Handy–Bessis bounds for the potential 1/r + 0.5r⁴ (two dimensions, ℓ = 0)

A particle in two dimensions has H = p² + V(r), with V = 1/r + 0.5r⁴ and ħ = 2m = 1. Its angular momentum is ℓ = 0. Bound the lowest level of this sector, E₀.

Bounds, including derived ones, are rounded outwards (lower ones down, upper ones up). Widths come from the printed numbers.

The reduced radial function u obeys −u″ + Uu = Eu, with U = −0.25r⁻² + r⁻¹ + 0.5r⁴, and vanishes at the origin like √r. The lowest state has no node, so μₜ = ∫rᵗ Gu dr, with G = √r, are the moments of a positive measure. For a test function Gh, (H − E)Gh = GR with
  R = −h″ − r⁻¹h′ + (0.5r⁴ + r⁻¹ − E)h.
At E = E₀, ∫GRu dr = 0. Taking h = rᵗ gives
  0.5μₜ₊₄ − Eμₜ + μₜ₋₁ − t²μₜ₋₂ = 0
With μ₀ = 1, in terms of E, μ₁, μ₋₁, μ₂ and μ₃,
  μ₄ = 2E − 2μ₋₁
  μ₅ = −2 + 2Eμ₁ + 2μ₋₁
  μ₆ = 8 − 2μ₁ + 2Eμ₂
  μ₇ = 18μ₁ − 2μ₂ + 2Eμ₃

Their Hankel matrix must be positive, also when weighted by r⁻¹. For instance,
  μ₂μ₄ − μ₃² = 2Eμ₂ − 2μ₂μ₋₁ − μ₃² ≥ 0
  μ₃μ₅ − μ₄² = −4E² − 2μ₃ + 8Eμ₋₁ + 2Eμ₁μ₃ + 2μ₃μ₋₁ − 4μ₋₁² ≥ 0
Where that fails, some h has R > 0, which the integral above forbids at E₀. At E = 0,
  h = 1
  h′ = 0
  h″ = 0
  R = 0.5r⁴ + r⁻¹
R is positive for r > 0, term by term. As h > 0 too, the local energy E + R/h exceeds E, and E₀ > 0 (Barta).
At E = 5,
  h = r⁴ − 8r³ + 21r² − 16r − 4
  h′ = 4r³ − 24r² + 42r − 16
  h″ = 12r² − 48r + 42
  R = 0.5r⁸ − 4r⁷ + 10.5r⁶ − 8r⁵ − 7r⁴ + 41r³ − 129r² + 173r − 80 + 12r⁻¹
R is positive for r > 0, with minimum 0.66 at r ≈ 0.355. Here h changes sign at r ≈ 2.00. Kept only where h < 0, so that hR < 0, the test function is a trial state of energy below E, so E₀ < 5.
The table has the best bounds found as more moments are used, each with an exactly checked h. Diagonalization guides the search for E. The interval's width is relative to the first excitation energy in this sector, E₁ − E₀ ≈ 5.77.

moments up to | matrix size | E₀ | width | seconds
r⁴ | 3 | ≥ 1.4 | — | 0.01
r⁶ | 4 | ≥ 1.9 | — | 0.02
r⁸ | 5 | [2.99, 4.5] | 0.26 | 0.02
r¹⁰ | 6 | [3.35, 3.66] | 0.054 | 0.02
r¹² | 7 | [3.468, 3.529] | 0.011 | 0.03
r¹⁴ | 8 | [3.492, 3.505] | 0.0023 | 0.04
r¹⁶ | 9 | [3.4966, 3.4991] | 4.3×10⁻⁴ | 0.05
r²⁰ | 11 | [3.49795, 3.498046] | 1.7×10⁻⁵ | 0.07
r²⁴ | 13 | [3.4980161, 3.4980194] | 5.7×10⁻⁷ | 0.1
r²⁸ | 15 | [3.49801860, 3.49801872] | 2.1×10⁻⁸ | 0.2

With moments up to r¹⁰: without the matrix weighted by r⁻¹, only E₀ ≥ −0.5 is found. Any positive factor may multiply both the measure and the test function, which changes the recursion. With moments up to r¹⁰, and factors scaled to the diagonalized state's size:

factor | E₀ | width
exp(−0.4r) | [3.28, 3.59] | 0.054
exp(−r) | [3.33, 3.59] | 0.045
exp(−3r) | [3.23, 3.65] | 0.073
exp(−0.2r²) | [3.38, 3.523] | 0.025
exp(−0.5r²) | [3.485, 3.542] | 0.0099
exp(−r²) | [3.466, 3.506] | 0.0069

With the factor exp(−r²),
  R = −h″ + (4r − r⁻¹)h′ + (0.5r⁴ − 4r² + 4 + r⁻¹ − E)h
  0.5μₜ₊₄ − 4μₜ₊₂ + [4(t + 1) − E]μₜ + μₜ₋₁ − t²μₜ₋₂ = 0
At E = 3.44,
  h = r⁴ + 4r³ + 3r² + 7.9r + 8
  h′ = 4r³ + 12r² + 6r + 7.9
  h″ = 12r² + 24r + 6
  R = 0.5r⁸ + 2r⁷ − 2.5r⁶ − 12.05r⁵ + 8.56r⁴ + 19.64r³ − 18.32r² + 3.024r + 0.38 + 0.1r⁻¹
R is positive for r > 0, with minimum 0.092 at r ≈ 0.537. Also h > 0, so E₀ > 3.44.
At E = 3.508,
  h = r⁶ − 3.7r⁵ + 4.3r⁴ − 7.2r³ − 1.7r² − 7.9r − 7.6
  h′ = 6r⁵ − 18.5r⁴ + 17.2r³ − 21.6r² − 3.4r − 7.9
  h″ = 30r⁴ − 74r³ + 51.6r² − 43.2r − 3.4
  R = 0.5r¹⁰ − 1.85r⁹ − 1.85r⁸ + 11.2r⁷ + 6.442r⁶ − 49.9704r⁵ + 34.2156r⁴ + 38.4576r³ − 60.0364r² + 27.6132r − 4.8392 + 0.3r⁻¹
R is positive for r > 0, with minimum 0.019 at r ≈ 0.673. Here h changes sign at r ≈ 3.21, so E₀ < 3.508.

moments up to | E₀ with this factor | width | seconds
r⁴ | ≥ −3.6 | — | 0.02
r⁶ | [2.6, 5.8] | 0.55 | 0.02
r⁸ | [3.458, 3.79] | 0.058 | 0.02
r¹⁰ | [3.466, 3.506] | 0.0069 | 0.03
r¹² | [3.4950, 3.4995] | 7.8×10⁻⁴ | 0.03
r¹⁴ | [3.49796, 3.49850] | 9.4×10⁻⁵ | 0.04
r¹⁶ | [3.497969, 3.498030] | 1.1×10⁻⁵ | 0.05
r²⁰ | [3.49801856, 3.4980194] | 1.5×10⁻⁷ | 0.08

Together, these bounds put E₀ in [3.49801860, 3.49801872]. E₀ is concave in the coefficient of r⁴ in V, with slope ⟨r⁴⟩. The same method gives E₀ ≥ 3.3817891 at 0.44 and E₀ ≥ 3.6046077 at 0.56. The chords to E₀ ≤ 3.49801872 at 0.5 put ⟨r⁴⟩ in [1.77, 1.94], and diagonalization gives 1.85.

Let E* be the lowest level for ℓ = 1. With test functions r^(3/2) exp(−r²) h,
  R = −h″ + (4r − 3r⁻¹)h′ + (0.5r⁴ − 4r² + 8 + r⁻¹ − E)h
  0.5μₜ₊₄ − 4μₜ₊₂ + [4(t + 2) − E]μₜ + μₜ₋₁ − t(t + 2)μₜ₋₂ = 0
  μ₄ = −16 + 2E − 2μ₋₁ + 8μ₂
  μ₅ = −2 − 24μ₁ + 2Eμ₁ + 6μ₋₁ + 8μ₃
  μ₆ = −112 + 16E − 2μ₁ − 16μ₋₁ + 32μ₂ + 2Eμ₂
At E = 5,
  h = r² − 0.5r + 1.2
  h′ = 2r − 0.5
  h″ = 2
  R = 0.5r⁶ − 0.25r⁵ − 3.4r⁴ + 2r³ + 6.2r² − 2.5r − 4.9 + 2.7r⁻¹
R is positive for r > 0, with minimum 0.11 at r ≈ 0.753. Also h > 0, so E* > 5.
At E = 5.5,
  h = r⁴ − 4r³ + 3r² − 3r − 2.3
  h′ = 4r³ − 12r² + 6r − 3
  h″ = 12r² − 24r + 6
  R = 0.5r⁸ − 2r⁷ − 2.5r⁶ + 14.5r⁵ + 5.35r⁴ − 45r³ + 12.7r² + 43.5r − 32.75 + 6.7r⁻¹
R is positive for r > 0, with minimum 0.13 at r ≈ 1.29. Here h changes sign at r ≈ 3.44, so E* < 5.5.
Moments up to r²⁰ put E* in [5.28252331, 5.28252389], and E* − E₀ in [1.78450459, 1.78450529].